Sum-rule bounds on the π polarizability of isothiazole

Isothiazole, C₃H₃NS, is the planar ring S–N–CH–CH–CH, numbered 1 to 5 in that order. The ring atoms lie on a circle in the yz plane, with z pointing from its centre to S1 and numbers increasing from +z towards +y, and outside bonds are radial. It has S1–N2 = 1.67, N2–C3 = 1.32, C3–C4 = 1.43, C4–C5 = 1.38, C5–S1 = 1.72 and C–H = 1.09 Å. Ĥ is the Coulomb Hamiltonian of 6 π electrons (38 more are frozen) in 5 orbitals: π₁² π₂² π₃² of Hartree–Fock (RHF) in cc-pVDZ, and the 2 virtual π combinations closest to the STO-3G space. Its rounded integrals define a finite-basis problem, not the continuum one. Energies are in Eh, with totals counted from E(RHF) = −567.306 Eh. The Fock levels are π₁ −0.558, π₂ −0.375 (36% on C5), π₃ −0.352 (50% on S1), π₄ 0.188 (33% on C5) and π₅ 0.335 (38% on C4). Percentages are uncertified weights of orbitals on atoms and, below, of vectors in excitations i → a of the RHF determinant (only the largest are listed).

ψ is the lowest of 50 ¹A′ states (in Cs). An excited state n, at ω above it, has strength s = |⟨n|Z|ψ⟩|², where Z sums the electrons' coordinates. Bound α_zz = 2Σs/ω, and likewise α_yy, in atomic units, from the sums m_k = Σsωᵏ, which are expectation values in ψ, and a sharp floor under ω. Bounds are rounded outwards. Widths are taken from the printed bounds; other table entries, intermediate steps and diagnostics use unrounded values.

Z takes ψ into 49 excited ¹A′ states, as 59% π₃ → π₄, 25% π₂ → π₅ and 4.4% π₂ → π₄. The lowest (65% π₃ → π₄) has ω ≥ Δ = 0.286. Both ψ and Δ come from an untimed diagonalization, and are then verified. The sums are m₀ = 3.92780, m₁ = 1.68623, m₂ = 0.773689 and m₃ = 0.381114. Putting every ω at Δ gives Unsöld's α_zz ≤ 2m₀/Δ = 7.8556/0.286 ≈ 27.5. The mean is a₁ = m₁/m₀ = 0.42931, so by convexity α_zz ≥ 7.8556/0.42931 ≈ 18.2. With the variance b₁² = m₂/m₀ − a₁² ≈ 0.01267, the worst case is a 2×2 matrix with elements a₁, b₁ and a* that has one level at Δ. That needs a* = 0.286 + 0.01267/(0.42931 − 0.286) ≈ 0.3744, so α_zz ≤ 7.8556/(0.42931 − 0.01267/0.3744) ≈ 19.9. From m₃ the true element is a₂ ≈ 0.5543, and 7.8556/(0.42931 − 0.01267/0.5543) ≈ 19.32 is a lower bound again. In general the sums through m_2k fix k Lanczos steps, and α_zz = 2m₀/(a₁ − b₁²/(a₂ − b₂²/…)). As the derivatives of 1/ω alternate in sign, this is too low when cut off after a_k (Gauss), and too high when closed by the a* that puts a pole at Δ (Radau):
k | a_k | b_k | a* | α_zz ≥ | ≤ | width/middle
1 | 0.4293 | 0.1126 | 0.3744 | 18.2 | 19.9 | 8.9%
2 | 0.5543 | 0.2656 | 0.6781 | 19.32 | 19.59 | 1.4%
3 | 0.9136 | 0.3202 | 0.7212 | 19.505 | 19.545 | 0.20%
4 | 1.160 | 0.4781 | 0.8065 | 19.5279 | 19.5366 | 0.045%
5 | 1.190 | 0.6040 | 1.238 | 19.5331 | 19.5355 | 0.012%

The 5 steps take 0.5 ms. At k = 2, Gauss puts the rounded strengths 2.917 at 0.363 and 1.011 at 0.621, and Radau 1.168 at 0.286, 2.670 at 0.476 and 0.090 at 0.900. The uncertified spectrum's main lines are 0.929 at 0.287 (65% π₃ → π₄), 0.761 at 0.392 (47% π₂ → π₄) and 1.51 at 0.515 (48% π₂ → π₅). Radau's pole at Δ gives 42% of its bound, and the real level 33% of α_zz. The upper side has 18% of the unrounded slack. The oscillator strengths sum to 2m₁ = 3.37, against 6 active electrons.

Y takes ψ into 49 excited ¹A′ states, as 59% π₂ → π₄, 25% π₃ → π₅ and 6.9% π₃ → π₄. The lowest (65% π₃ → π₄) has ω ≥ Δ = 0.286. Here m₀ = 2.814, so α_yy ≤ 5.628/0.286 ≈ 19.7, and then:
k | a_k | b_k | a* | α_yy ≥ | ≤ | width/middle
1 | 0.4390 | 0.07231 | 0.3202 | 12.82 | 13.32 | 3.8%
2 | 0.7751 | 0.3201 | 0.5112 | 13.022 | 13.094 | 0.55%
3 | 0.7926 | 0.3478 | 0.7160 | 13.063 | 13.078 | 0.11%

By each table's last row, the difference α_zz − α_yy lies in [6.4551, 6.4725], and its sign is settled at k = 1. At a frequency ν < 0.286, 2/ω becomes 1/(ω − ν) + 1/(ω + ν). At k = 5, the ν² coefficient of α_zz lies in [145.16, 145.62], and α_zz(ν) in:
ν | k = 1 | k = 2 | k = 5
0.086 | [19.0, 21.2] | [20.34, 20.78] | [20.6842, 20.6915]
0.17 | [21.7, 26.8] | [24.1, 25.7] | [25.288, 25.361]
0.26 | [28.8, 73.0] | [36.9, 63.3] | [51.4, 57.7]